The one-electron bond of charges 0.8 and 0.4, over all distances

In atomic units and in the continuum, h = −∇²/2 − 0.8/r₁ − 0.4/r₂ has the ground-state energy ε when its centres are fixed R apart. Bound E, the least value of ε + 0.32/R.

Final and intermediate bounds are rounded outwards (lower ones down, upper ones up), with their coefficients and those of P rounded in the safe direction. The gap comes from the printed bounds.

1. Local energies at a few distances. Put ξ = (r₁ + r₂)/R, η = (r₂ − r₁)/R, x = (1 − η)/2 and ψ = (ξ + c)^σ·e^(βη − pξ)P(x), with σ = 1.2R/(2p) − 1. Then hψ/ψ + 2p²/R² = (GP/P − f)/(2r₁r₂), where y = 1/(ξ + c),
f = σ[2pc + σ + 1 − 2(p(c² − 1) + cσ)y + (σ − 1)(c² − 1)y²] and GP = x(1 − x)(4(p² − β²)P + 4βP′ − P″) + (1 − 2x)((2β − 0.4R)P − P′).
By Barta's inequality, P > 0 and GP ≥ P·max f prove that h is at least −2p²/R². P comes from the power series, and a polynomial is nonnegative on [0, 1] if its coefficients' running sums are.
R = 1.2, p = 0.657: σ = 1.44/1.314 − 1 ≈ 0.095890, and c = 0.95 gives f ≤ 0.2248 − 0.0051y + 0.0085y² ≤ 0.2248 for 0 < y ≤ 1/1.95. With β = 0.3, P = 1 − 0.105x + 0.2x² + 0.033x³ has GP − 0.2248P = 0.0002 + 0.0016x + 0.00315142x² + 0.40015338x³ − 0.354941532x⁴ − 0.045097668x⁵ ≥ 0. So R²ε ≥ −0.863298.
R = 1.8, p = 0.932: σ = 2.16/1.864 − 1 ≈ 0.15880, and c = 0.93 gives f ≤ 0.4593 − 0.0069y + 0.0181y² ≤ 0.4606 for 0 < y ≤ 1/1.93. With β = 0.3, P = 1 − 0.581x + 0.458x² − 0.088x³ + 0.058x⁴ has GP − 0.4606P = 0.0004 + 0.0006246x + 0.007027024x² − 0.003025856x³ − 0.000109616x⁴ + 0.190236416x⁵ − 0.180640768x⁶ ≥ 0. So R²ε ≥ −1.737248.
R = 2.5, p = 1.24: σ = 3/2.48 − 1 ≈ 0.20968, and c = 0.9 gives f ≤ 0.722 + 0.020y + 0.032y² ≤ 0.742 for 0 < y ≤ 1/1.9. With β = 0.5, P = 1 − 0.742x + 0.683x² − 0.13x³ + 0.148x⁴ has GP − 0.742P = 0.000964x + 0.0052172x² − 0.00422x³ + 0.6269088x⁴ + 0.2478112x⁵ − 0.7622592x⁶ ≥ 0. So R²ε ≥ −3.0752.
R = 3.7, p = 1.74: σ = 4.44/3.48 − 1 ≈ 0.27586, and c = 0.9 gives f ≤ 1.216 + 0.046y + 0.038y² ≤ 1.251 for 0 < y ≤ 1/1.9. With β = 1, P = 1 − 0.74x + 0.79x² + 0.01x³ + 0.34x⁴ + 0.22x⁵ has GP − 1.251P = 0.009 + 0.01134x + 0.010014x² + 0.060002x³ + 0.034948x⁴ + 7.722012x⁵ − 5.602048x⁶ − 1.784288x⁷ ≥ 0. So R²ε ≥ −6.0552.
R = 5.6, p = 2.51: σ = 6.72/5.02 − 1 ≈ 0.33865, and c = 0.9 gives f ≤ 1.984 + 0.117y + 0.043y² ≤ 2.058 for 0 < y ≤ 1/1.9. With β = 1.7, P = 1 − 0.9x + 1.05x² + 0.21x³ + 1.03x⁴ + 1.26x⁵ has GP − 2.058P = 0.002 + 0.0086x + 0.03834x² + 0.0182x³ − 0.038076x⁴ + 60.288048x⁵ − 42.625908x⁶ − 17.186904x⁷ ≥ 0. So R²ε ≥ −12.6002.
R = 8.5, p = 3.65: σ = 10.2/7.3 − 1 ≈ 0.39726, and c = 0.95 gives f ≤ 3.311 − 0.017y + 0.024y² ≤ 3.311 for 0 < y ≤ 1/1.95. With β = 2.9, P = 1 − 0.911x + 0.822x² + 0.071x³ + 0.893x⁴ + 1.637x⁵ + 3.138x⁶ + 5.289x⁷ has GP − 3.311P = 0.002321x + 0.003808x² + 0.007569x³ − 0.012073x⁴ + 0.027393x⁵ − 0.002918x⁶ + 516.859971x⁷ − 412.58685x⁸ − 103.92885x⁹ ≥ 0. So R²ε ≥ −26.645.

2. Between them. R²ε is concave, since in units of R the operator R²h is linear in R. So it lies above its chords, and for U = ε + 0.32/R:
R ≤ 0.94: the united atom gives R²ε ≥ −0.72R², and U ≥ −0.3796.
0.94 to 1.2: R²ε ≥ 0.1848 − 0.8735R, so U ≥ 0.1848/R² − 0.5535/R ≥ −0.3797, with the minimum at R = 0.94.
1.2 to 1.8: R²ε ≥ 0.8846 − 1.4566R, so U ≥ 0.8846/R² − 1.1366/R ≥ −0.3651, with the minimum at R ≈ 1.56.
1.8 to 2.5: R²ε ≥ 1.7032 − 1.9114R, so U ≥ 1.7032/R² − 1.5914/R ≥ −0.3718, with the minimum at R ≈ 2.14.
2.5 to 3.7: R²ε ≥ 3.1333 − 2.4834R, so U ≥ 3.1333/R² − 2.1634/R ≥ −0.3735, with the minimum at R ≈ 2.90.
3.7 to 5.6: R²ε ≥ 6.6905 − 3.4448R, so U ≥ 6.6905/R² − 3.1248/R ≥ −0.3649, with the minimum at R ≈ 4.28.
5.6 to 8.5: R²ε ≥ 14.5211 − 4.8431R, so U ≥ 14.5211/R² − 4.5231/R ≥ −0.3523, with the minimum at R ≈ 6.42.
R ≥ 8.5: ε rises with R (Lieb and Simon), so U ≥ −26.645/8.5² ≥ −0.3688.
The least of these gives E ≥ −0.3797.

3. A trial state at R = 2.1. Take e^(−ξ)Y with Y = 1 + 0.5η + 0.3η². The volume element is (ξ² − η²)dξ dη. So for charges Z₁ and Z₂ and a decay rate w in ξ, ⟨h⟩ = 2⟨w²(ξ² − 1) + (1 − η²)Y′²/Y² − R(Z₁ + Z₂)ξ − R(Z₁ − Z₂)η⟩/(R²⟨ξ² − η²⟩), with separate averages over ξ and η. The weight e^(−2ξ) on ξ > 1 gives ⟨ξ⟩ = 3/2 and ⟨ξ²⟩ = 5/2. Also
Y² = 1 + η + 0.85η² + 0.3η³ + 0.09η⁴ and (1 − η²)Y′² = 0.25 + 0.6η + 0.11η² − 0.6η³ − 0.36η⁴.
The weight Y² has mean 488/375 on |η| < 1, and gives ⟨η⟩ = 295/976, ⟨η²⟩ = 1355/3416 and ⟨(1 − η²)Y′²/Y²⟩ = 161/976. So
⟨h⟩ ≈ 2(1²·1.5 + 0.16496 − 2.52·1.5 − 0.84·0.30225)/(2.1²(2.5 − 0.39666)), and ⟨h⟩ ≤ −0.5107. Hence E ≤ −0.5107 + 0.32/2.1 ≤ −0.3583.

Result: −0.3797 ≤ E ≤ −0.3583. The gap is 55.9% of the trial state's bond energy, 0.0383. Numerical separation gives −0.3588 (uncertified), 0.0209 above the lower bound and 0.0005 below the upper. Against the separated limit −0.32, the bond is worth between 0.0383 and 0.0597. The weakest stretch starts at R = 0.94.